Quantum energy of scalar vibrations on a three-dimensional net with coordination 6 and 7 at T = 1/4

The infinite net has sites A, B and C in each cell (r₁,r₂,r₃). The bonds are A–B, A–B(−1,0,0), A–B(−1,0,−1), A–C, A–C(0,0,−1), A–C(−1,0,−1), B–C, B–C(0,−1,0), B–C(1,−1,0), B–C(0,−1,−1) and their translates, where a bare letter means cell 0. Each site has one displacement u, with mass 1. Bonds have energy ½κ(u − u′)², with κ = 1 on every bond. With ħ and Boltzmann's constant 1, bound W, the excess of the quantum over the classical mean energy per mode.

Bounds are rounded outwards (lower ones down, upper ones up), and the gaps between them come from the printed numbers.

W is the mean of g = T(y coth y − 1), y = 2√x, over the eigenvalues x = ω² of D, the matrix of force constants. As a sum of 2Tx/(x + ν²) over Matsubara frequencies ν, g(x) has derivatives of alternating sign. The absolute entries of D map the site weights (4, 5, 5) to (54, 67, 67), at most 27/2 times as much, so x ≤ 27/2.

Summing the squares in a row of Dᵏ gives the diagonal of D²ᵏ.
At A, D²: 6² + 6×1² = 42; D⁴: 42² + 2×13² + 4×12² + 12×2² + 8×1² = 2734; D⁶: 326² + 2×143² + 4×123² + 4×39² + 2×37² + 6×36² + 2×20² + 4×19² + 2×14² + 6×6² + 24×3² + 6×2² + 18×1² = 227398.
At B and C, D²: 7² + 7×1² = 56; D⁴: 56² + 3×14² + 13² + 3×12² + 11×2² + 13×1² = 4382.

For k = 0, 1, …, the moments mₖ = ⟨xᵏ⟩ begin 1, 20/3, 154/3, 1292/3, 11498/3, 35620, 1026646/3, 10124512/3. The means of (27/2 − x)xᵏ begin 41/6, 116/3, 787/3, 5944/3, 16121, 415964/3.

A Gauss, Radau or Lobatto rule replaces the spectrum by a few weighted nodes with the same moments up to order K, fixing none, one or both ends of x's range as nodes. The others are the roots of a polynomial that is orthogonal under the weight which vanishes at those ends. The rule integrates a Hermite interpolant of g, whose remainder has one sign, so rules with a node at 0 give lower bounds and the others upper bounds.
K = 1: Lobatto gives (41/81) g(0) + (40/81) g(27/2), so W ≥ 0.783.
   Gauss gives g(20/3), so W ≤ 1.042.
K = 2: Radau gives (31/231) g(0) + (200/231) g(77/10), so W ≥ 0.984.
   Radau gives 0.8714 g(232/41) + (248/1929) g(27/2) ≈ 0.819 + 0.204, so W ≤ 1.023.
K = 3: Lobatto gives (595/7083) g(0) + 0.8487 g(787/116) + (472/7011) g(27/2) ≈ 0 + 0.893 + 0.107, so W ≥ 1.000.
   Gauss, from the roots of 31x² − 398x + 1062, gives 0.4531 g(3.783) + 0.5469 g(9.056) ≈ 0.328 + 0.686, so W ≤ 1.014.
K = 4: Radau, from the roots of 531x² − 7748x + 25357, gives 0.03793 g(0) + 0.5563 g(4.956) + 0.40574 g(9.6352) ≈ 0 + 0.4803 + 0.5283, so W ≥ 1.0086.
   Radau, from the roots of 1071x² − 12224x + 28054, gives 0.3375 g(3.182) + 0.636095 g(8.23140) + 0.02643 g(27/2) ≈ 0.21712 + 0.75349 + 0.04195, so W ≤ 1.0126.
K = 5: Lobatto, from the roots of 14027x² − 186436x + 546109, gives 0.0274855 g(0) + 0.455781 g(4.35837) + 0.502655 g(8.93285) + 0.0140784 g(27/2) ≈ 0 + 0.3620 + 0.6255 + 0.0223, so W ≥ 1.0098.
   Gauss, from the roots of 577x³ − 10856x² + 58839x − 83480, gives 0.175440 g(2.2225) + 0.558335 g(6.3658) + 0.266225 g(10.2263) ≈ 0.08759 + 0.56483 + 0.35912, so W ≤ 1.0116.
K = 6: Radau, from the roots of 104350x³ − 2188133x² + 13921614x − 25833851, gives 0.01576 g(0) + 0.26996815 g(3.2900939) + 0.514582 g(7.13937) + 0.1996883 g(10.53971) ≈ 0 + 0.177697 + 0.558857 + 0.274223, so W ≥ 1.01077.
   Radau, from the roots of 1215815x³ − 21061108x² + 103278177x − 128389312, gives 0.13319 g(1.8959) + 0.509276 g(5.76446) + 0.351311 g(9.66222) + 0.0062219 g(27/2) ≈ 0.05915 + 0.48413 + 0.45819 + 0.00987, so W ≤ 1.01134.

Gaps are relative to the last row's midpoint, W ≈ 1.01, and some odd K are skipped.
K | W ≥ | W ≤ | gap/W
6 | 1.01077 | 1.01134 | 0.056%
7 | 1.01093 | 1.01118 | 0.025%
8 | 1.011054 | 1.011145 | 0.0090%
10 | 1.011096 | 1.011111 | 0.0015%
12 | 1.0111028 | 1.0111054 | 0.00026%
14 | 1.01110390 | 1.01110433 | 4.3×10⁻⁵%
These rules and 16 exact moments took 0.1 s. The Wigner–Kirkwood series begins 20/9 − 616/135 + 41344/2835 − 735872/14175 ≈ −39.67, with growing terms. Over a range of T, K = 8 gives:
T | W ≥ | W ≤
1 | 0.495931 | 0.495932
1/2 | 0.785296 | 0.785298
1/4 | 1.011054 | 1.011145
1/8 | 1.13445 | 1.13512
1/16 | 1.1964 | 1.1977

Taking diagonal elements on C alone, with moments 1, 7, 56, 483, 4382, 41255, …, bounds its kinetic energy per coordinate: 0.64676500 ≤ ⟨p²/2m⟩ ≤ 0.64676521, where classically it is 1/8.